Temple and Schur bounds for Fe₄ as a sulfide-bridged chain

All 4 sites are Fe³⁺ (s = 5/2). H = Σ J Sᵢ·Sⱼ over 3 bonds (model values, cm⁻¹):
J = 250 on 2–3
J = 200 on 3–4
J = 170 on 1–2
Bound E(S), the lowest energy of total spin S, and find the ground state's spin.

Bounds are rounded outwards (lower ones down, upper ones up), and the squared elements w and the terms of Schur's sum are rounded up. Errors and differences come from the printed numbers.

With S(…) summing spins, H is H₀ = 200 S(2,4)·S₃ plus V = 170 S₁·S₂ + 50 S₂·S₃. If S(2,4) and S(2,3,4) have spins a and b, H₀ has Kambe's levels ε = −100 a(a+1) + 100 b(b+1) − 875. Piece by piece,
  50 S₂·S(1,3) ≥ −50×(5/2)×(5 + 1) = −750
  120 S₁·S₂ ≥ −120×(5/2)×(5/2 + 1) = −1050
Pairs in several pieces get their full J: 120 + 50 = 170 on 1–2. So V ≥ −750 − 1050 = −1800.

By Weyl, a sector's nth level is at least its nth ε − 1800; ρ is this bound for n = 2. Its first Kambe state has ⟨H⟩ = η ≥ E, where each bond of V adds J × projection factors × the dot product of the groups it joins. V's squared elements w to other states follow from 6j symbols, and only nonzero ones are listed. Temple gives E ≥ η − Σw/(ρ − η) if η < ρ. The Schur complement gives E ≥ L if L < ρ and Σ w/(ε − 1800 − L) ≤ η − L.

S = 0, 6 multiplets: (a, b) = (5, 5/2) at ε = −3000, (4, 5/2) at −2000, (3, 5/2) at −1200, (2, 5/2) at −600, …
  η = −3000 + 170×(6/7)×(−35/4) + 50×(1/2)×(−15) = −4650, and ρ = −3800.
  To (4, 5/2) at −2000: w = (170 − 50)²×275/144 = 27500
  Temple: E ≥ −4650 − 27500/850 ≥ −4682.4.
  Schur: L = −4681.3 works, as 27500/881.3 ≤ 31.21 ≤ 31.3.

S = 1, 15 multiplets: (a, b) = (5, 5/2) at ε = −3000, (4, 3/2) at −2500, (5, 7/2) at −2300, (4, 5/2) at −2000, …
  η = −3000 + 170×(6/7)×(−31/4) + 50×(1/2)×(−15) = −31530/7, between −4504.29 and −4504.28, and ρ = −4300.
  To (4, 3/2) at −2500: w = 170²×77/54 < 41210
  To (5, 7/2) at −2300: w = 170²×75/98 < 22118
  To (4, 5/2) at −2000: w = (31×170 − 35×50)²×11/7056 < 19317
  To (4, 7/2) at −1300: w = 170²×25/2646 < 273.1
  Temple: E ≥ −4504.29 − 82918.1/204.28 ≥ −4910.2, worse than Weyl's −4800.
  Schur: L = −4675 works, as 41210/375 + 22118/575 + 19317/875 + 273.1/1575 ≤ 109.9 + 38.47 + 22.08 + 0.18 = 170.63 ≤ 170.71.

S = 2, 21 multiplets: (a, b) = (5, 5/2) at ε = −3000, (4, 3/2) at −2500, (5, 7/2) at −2300, (3, 1/2) at −2000, …
  η = −3000 + 170×(6/7)×(−23/4) + 50×(1/2)×(−15) = −29490/7, between −4212.8572 and −4212.8571, and ρ = −4300.
  To (4, 3/2) at −2500: w = 170²×11/3 < 105967
  To (5, 7/2) at −2300: w = 170²×405/196 < 59716.9
  To (4, 5/2) at −2000: w = (23×170 − 35×50)²×11/7056 < 7273.47
  To (4, 7/2) at −1300: w = 170²×5/196 < 737.245
  Temple fails, as η ≥ ρ.
  Schur: L = −4642 works, as 105967/342 + 59716.9/542 + 7273.47/842 + 737.245/1542 ≤ 309.8451 + 110.1788 + 8.6384 + 0.4782 = 429.1405 ≤ 429.1428.

S = 3, 24 multiplets: (a, b) = (5, 5/2) at ε = −3000, (4, 3/2) at −2500, (5, 7/2) at −2300, (3, 1/2) at −2000, …
  η = −3000 + 170×(6/7)×(−11/4) + 50×(1/2)×(−15) = −26430/7, between −3775.72 and −3775.71, and ρ = −4300.
  To (4, 3/2) at −2500: w = 170²×11/2 = 158950
  To (5, 7/2) at −2300: w = 170²×675/196 < 99529
  To (4, 5/2) at −2000: w = (11×170 − 35×50)²×11/7056 < 22.45
  To (4, 7/2) at −1300: w = 170²×25/588 < 1229
  Temple fails, as η ≥ ρ.
  Schur: L = −4572 works, as 158950/272 + 99529/472 + 22.45/772 + 1229/1472 ≤ 584.38 + 210.87 + 0.03 + 0.84 = 796.12 ≤ 796.28.

Diagonalization certifies −4667.9175 ≤ E(0) ≤ −4667.9174. Errors from that upper end, relative to η − E ≈ −4650 + 4667.9174 = 17.9174, with Schur and Ritz keeping the lowest Kambe states exactly:
  Weyl: ≥ −4800 (737%)
  Temple: ≥ −4682.4 (81%)
  1 state: ≥ −4681.3 (75%), ≤ −4650 (100%)
  2 states: ≥ −4668.18 (1.5%), ≤ −4667.54 (2.1%)
  3 states: ≥ −4667.9215 (0.023%), ≤ −4667.9112 (0.035%)
Second-order perturbation theory, −4650 − 27500/1000 ≈ −4677.5, is too low by 53% of η − E.

For other spins Weyl gives E(4) ≥ −4800 from (5, 5/2), E(5) ≥ −4800 from (5, 5/2), E(6) ≥ −4100 from (5, 7/2), and no less for the rest. Schur improves that to E(4) ≥ −4461.1 and E(5) ≥ −4164.5. That leaves S = 0 and 1 open. With every sector diagonalized, E(0) ≤ −4667.9174 and any other spin has E ≥ −4583.72, so 0 is lowest, by at least 84.1974 cm⁻¹.